A wire network of six cells at flux 3/8 per square

1 · · · ·
2 3 4 5 6

Equal digits mark the unit squares of one cell, and thin wires follow the cells' outlines. With f = 3/8 flux quanta per square, bound the lowest eigenvalue λ of (−i d/ds − a)², where a is the vector potential along a wire and junctions are Kirchhoff. In a superconductor, λ sets the Little–Parks shift of Tc.

Bounds are rounded outwards (lower ones down, upper ones up). Percentages come from the printed bounds.

From the picture's lower left corner, the junctions are at A(0, 1), B(1, 1), C(2, 1), D(3, 1), E(4, 1), F(1, 0), G(2, 0), H(3, 0), I(4, 0). A ring of length P whose flux is δ from an integer costs at least (2πδ/P)². Share out each wire's kinetic energy among rings:

cells enclosed | wires | P | flux | level | share | share×level ≥
1 | AB AB′ | 4 | 3/8 | 9π²/256 | 1/2 | 0.173
2 | AB AF BF | 4 | 3/8 | 9π²/256 | 1/2 | 0.173
3 | BC BF CG FG | 4 | 3/8 | 9π²/256 | 1/2 | 0.173
4 | CD CG DH GH | 4 | 3/8 | 9π²/256 | 1/2 | 0.173
5 | DE DH EI HI | 4 | 3/8 | 9π²/256 | 1/2 | 0.173
6 | EI EI′ | 4 | 3/8 | 9π²/256 | 1/2 | 0.173
1, 2, 3, 4, 5, 6 | AB′ AF BC CD DE EI′ FG GH HI | 14 | 9/4 | π²/784 | 1/2 | 0.006

No wire's shares may exceed 1 in all, and each wire collects share×level from every ring through it. The phase θ is for later.

wire | cells beside it | ℓ | θ = 2πf∫x dy | share used | cost per probability
AB | 1, 2 | 1 | 0 | 1 | 0.173 + 0.173 = 0.346
AB′ | 1 | 3 | −3π/4 | 1 | 0.173 + 0.006 = 0.179
AF | 2 | 2 | 0 | 1 | 0.173 + 0.006 = 0.179
BC | 3 | 1 | 0 | 1 | 0.173 + 0.006 = 0.179
BF | 2, 3 | 1 | −3π/4 | 1 | 0.173 + 0.173 = 0.346
CD | 4 | 1 | 0 | 1 | 0.173 + 0.006 = 0.179
CG | 3, 4 | 1 | −3π/2 | 1 | 0.173 + 0.173 = 0.346
DE | 5 | 1 | 0 | 1 | 0.173 + 0.006 = 0.179
DH | 4, 5 | 1 | −9π/4 | 1 | 0.173 + 0.173 = 0.346
EI | 5, 6 | 1 | −3π | 1 | 0.173 + 0.173 = 0.346
EI′ | 6 | 3 | −15π/4 | 1 | 0.173 + 0.006 = 0.179
FG | 3 | 1 | 0 | 1 | 0.173 + 0.006 = 0.179
GH | 4 | 1 | 0 | 1 | 0.173 + 0.006 = 0.179
HI | 5 | 1 | 0 | 1 | 0.173 + 0.006 = 0.179

The cheapest wire bounds the whole, so λ ≥ 0.179, set by AB′, AF, BC, CD, DE, EI′, FG, GH and HI. From above, London's trial state has constant modulus. If its phase winds (0, 1, 0, 0, 1, 0) times around the cells, its loop currents 2πj obey Kirchhoff's equations, with lengths as resistances and winding − flux as the source:

4j₁ − j₂ = −3/8
−j₁ + 4j₂ − j₃ = 1 − 3/8
−j₂ + 4j₃ − j₄ = −3/8
−j₃ + 4j₄ − j₅ = −3/8
−j₄ + 4j₅ − j₆ = 1 − 3/8
−j₅ + 4j₆ = −3/8

Thus j = (−21, 39, −28, −28, 39, −21)/328, and Σj×(right side) = 171/656. Times 4π², over the total length 19, this gives λ ≤ 0.5417. The windings (0, 0, 1, 0, 1, 0) give the next-lowest value, 0.5693.

Solving on each wire gives an exact count. The levels below k² number Σ⌊kℓ/π⌋ plus the negative pivots of the Hermitian matrix with diagonal Σ cot kℓ and off-diagonals −Σexp(iθ)/sin kℓ.

Here every kℓ is below π, so only the pivots count.

k | pivots, A to I | count
0.6628 | 1.09, 2.18, 2.63, 2.84, 1.19, 1.60, 1.09, 1.19, 0.0024 | 0
0.6629 | 1.09, 2.18, 2.63, 2.84, 1.19, 1.60, 1.09, 1.19, −0.0020 | 1

The count gives 0.43930 ≤ λ ≤ 0.43944. The rings reach 41% of that upper bound, and London's exceeds it by 23%.

The three methods at this and other fields:

flux f | rings' bound, best shares | λ | London's bound | windings
1/20 | 0.00910 | 0.0136 to 0.0137 | 0.0137 | (0, 0, 0, 0, 0, 0)
1/10 | 0.0363 | 0.0545 to 0.0546 | 0.0548 | (0, 0, 0, 0, 0, 0)
1/5 | 0.137 | 0.214 to 0.215 | 0.219 | (0, 0, 0, 0, 0, 0)
3/10 | 0.175 | 0.383 to 0.384 | 0.485 | (0, 0, 0, 1, 0, 0)
3/8 | 0.181 | 0.43930 to 0.43944 | 0.542 | (0, 1, 0, 0, 1, 0)
2/5 | 0.213 | 0.450 to 0.451 | 0.552 | (0, 1, 0, 0, 1, 0)
1/2 | 0.308 | 0.464 to 0.465 | 0.557 | (0, 1, 0, 1, 0, 1)